How strongly is ¹³⁸Ba²⁺–⁴He bound?

Let ρ = r/(2.8 Å) > 0 be the scaled separation in ¹³⁸Ba²⁺–⁴He, and u = 1/ρ. At rotational quantum number J, in cm⁻¹,

H = −B d²/dρ² + BJ(J + 1)u² + V, B = 0.5528, V = −600u⁴ − 1015u⁶ + 566u⁸ + 432u¹⁰.

B belongs to the reduced mass 3.89 daltons. V was fitted to counterpoise-corrected CCSD(T) energies in a diffuse triple-zeta basis from 2.4 to 6.3 Å (rms error 1% of the depth), so its coefficients are not the true long-range constants. The rounded numbers define H, whose continuum starts at 0.

Bound the lowest energy E at J = 0, and find the highest J at which H has a negative eigenvalue. All claims are about this model, not about experiment.

Bounds, including the tabulated min U and any figure marked "at least" or "at most", are rounded outwards (lower ones down, upper ones up). The percentages below come from the printed numbers.

V is lowest at u = 0.9884 (r = 2.833 Å), so E ≥ −619.04. The harmonic quantum there is 174.5. For any W(u), H = B(−d/dρ + W)(d/dρ + W) + U at J = 0, with U = V − 0.5528(W² + u² dW/du), so E ≥ min U. The wall 432u¹⁰ keeps U bounded below only if W has degree at most 5, with a top coefficient of at most 28.0 in size. With a constant and one power, the bounds and their slack (the distance to the best upper bound below, −535.4819) are:

W | min U | slack/zero-point energy (83.6)
32 − 33u | −602 | 80%
32 − 34u² | −584 | 58%
31.9 − 35u³ | −566 | 37%
31.4 − 35u⁴ | −549 | 16%
24 − 27.9u⁵ | −551 | 19%

The best of these has U ≈ −545.04 + 615.05u⁴ + 77.39u⁵ − 1015.00u⁶ − 111.18u⁸ + 432.00u¹⁰, with minima −545.0 at u = 0 and −548.5 at u = 0.98. Each row below adds the power for which the search found the highest bound (the time is for its last solution alone):

added | W | min U | slack | time
u³ | 27.082 + 42.7575u³ − 74.6277u⁴ | −535.62 | 0.17% | 300 ms
u⁵ | 30.880176 + 1.97355u³ − 11.8683u⁴ − 25.7807u⁵ | −535.4839 | 0.0024% | 300 ms

From above, ρ^159 exp(−153.3ρ) has ⟨uⁿ⟩ = 306.6ⁿ(318 − n)!/318!. Its kinetic energy is 40.982 and ⟨V⟩ = −528.392 − 854.950 + 461.871 + 345.949, so E ≤ −534.54. With the same exponential, Ritz's method gives −535.463 with ρ^158 to ρ^161 and −535.4819 with ρ^156 to ρ^165. The dissociation energy of ¹³⁸Ba²⁺–⁴He thus lies in [535.4819, 535.4839] cm⁻¹, at least 86.5% of the well's depth. The harmonic level, min V plus half the quantum or −531.79, is too high by at least 3.6.

Rotation unbinds the pair once 0.5528J(J + 1) + U/u² ≥ 0 everywhere. With W = 0, V/u² ≥ −670.39, which rules out J ≥ 35. With W = 32.3u − 43u⁴,

U/u² ≈ −594.586 − 600.000u² + 1630.649u³ − 1015.000u⁴ − 456.127u⁶ + 432.000u⁸ ≥ −614.663,

and 0.5528·33·34 = 620.2416 rules out J ≥ 33. At J = 32, 60 powers of ρ give an energy of at most −21.3. So the last bound rotational level of ¹³⁸Ba²⁺–⁴He has J = 32.

Gaps and ratios use the printed bounds unless stated. Intermediate decimals and uncertified values are each rounded from full precision, but the harmonic level uses the printed min V and quantum. The final lower bound is that of the W with 4 adjustable terms.